Nucleation of superconductivity at a surface in a stepped magnetic field

The linearized Ginzburg–Landau operator H = −∂²/∂x² + (−i∂/∂y − A(x))² + V(x) acts in the continuum half-plane, with ∂ψ/∂x = 0 at x = 0. The field B = A′ is 0 for 0 < x < 1.5 and 1 for x > 1.5, and A(0) = 0. V is −0.5 for 0 < x < 1.5, and otherwise 0. Enclose E, the bottom of the spectrum.

Bounds are rounded outwards (lower ones down, upper ones up), and the least values of G and the parabolas' minima are rounded down. Gaps come from the printed numbers.

Here A = 0 and x − 1.5 in turn. For ψ = e^(iky)f(x), the potential for f is (A − k)² + V, with lowest level E(k).

From above, take f = 15 − 2x − x² on 0 < x < 3, and 0 elsewhere.
x | ∫f² | ∫f′² | ∫Af² | ∫A²f²
0 to 1.5 | 39573/160 | 39/2 | 0 | 0
1.5 to 3 | 8523/160 | 129/2 | 2727/128 | 59697/4480
The best k is ⟨A⟩ ≈ 0.0709, with energy 0.2794 + 0.0443 − 0.0050 − 0.4114 (the last from V), so E ≤ −0.092.

At k = 0.1, for any continuous F, expanding ∫(f′ + Ff)² ≥ 0 bounds E(k) by the least of G = F′ − F² + (A − 0.1)² + V.
x | F | G | least
0 to 0.25 | 0.32x | −0.17 − 0.1024x² | −0.177
0.25 to 0.5 | 0.32x | −0.17 − 0.1024x² | −0.196
0.5 to 0.75 | −0.02 + 0.36x | −0.1304 + 0.0144x − 0.1296x² | −0.193
0.75 to 1 | −0.08 + 0.44x | −0.0564 + 0.0704x − 0.1936x² | −0.180
1 to 1.25 | −0.2 + 0.56x | 0.03 + 0.224x − 0.3136x² | −0.180
1.25 to 1.5 | −0.45 + 0.76x | 0.0675 + 0.684x − 0.5776x² | −0.207
1.5 to 1.75 | 0.09 + 0.4x | 2.9519 − 3.272x + 0.84x² | −0.202
1.75 to 2 | −0.05 + 0.48x | 3.0375 − 3.152x + 0.7696x² | −0.189
above 2 | −0.49 + 0.7x | 3.0199 − 2.514x + 0.51x² | −0.079
The boundary term has the right sign, as F(0) = 0 ≥ 0, so E(0.1) ≥ −0.207, against an uncertified estimate of −0.145.

Outside −2.5 ≤ k ≤ 2.5, |A − k| ≥ 2.5 for 0 ≤ x ≤ 1.5. Any zero of A − k then has 2.5 magnetic lengths of uniform field on each side. Cut out with Neumann ends, that oscillator starts above 0.98|B|, and the potential is higher everywhere else, so E(k) ≥ 0.98. In between, E(k) − k² is a minimum of functions linear in k, so it's concave and lies above its chords. Fine step potentials bound E(k) at each node:
k | E(k) ≥ | parabola below E back to the last node (rounded) | its minimum
−2.5 | 6.254 | – | –
−0.4 | 0.058 | k² − 0.0505k − 0.1222 | 0.058 at −0.4
0.1 | −0.145 | k² − 0.1060k − 0.1444 | −0.148 at 0.05
0.3 | −0.096 | k² − 0.1550k − 0.1395 | −0.145 at 0.1
1 | 0.558 | k² − 0.3657k − 0.0763 | −0.096 at 0.3
2.5 | 0.999 | k² − 3.2060k + 2.7640 | 0.194 at 1.60
The weakest stretch, −0.4 to 0.1, gives E ≥ −0.148.

Finite elements at k = 0.065 give E ≤ −0.146087. Adding nodes where the bound is weakest, with each E(k) bounded to five places:
nodes | weakest k | lower | gap/max abs(B) | seconds
2 | 0.53 | −2.9 | 2.8 | 0.5
4 | 0.03 | −0.1498 | 0.0037 | 0.7
7 | 0.06 | −0.14626 | 1.7e-4 | 1
8 | 0.07 | −0.146112 | 2.5e-5 | 1
With 8 nodes, the parabolas stay above the unrounded upper bound outside [0.06, 0.1], so any minimizing k lies there.

At k = 0.065, ⟨x⟩ ≈ 0.84, ⟨(A − k)²⟩ ≈ 0.0436 and E″ ≈ 1.9, and the regions hold 0.84895 and 0.15105 of the state (uncertified). The band dips at least 1.146 below the bulk Landau level 1.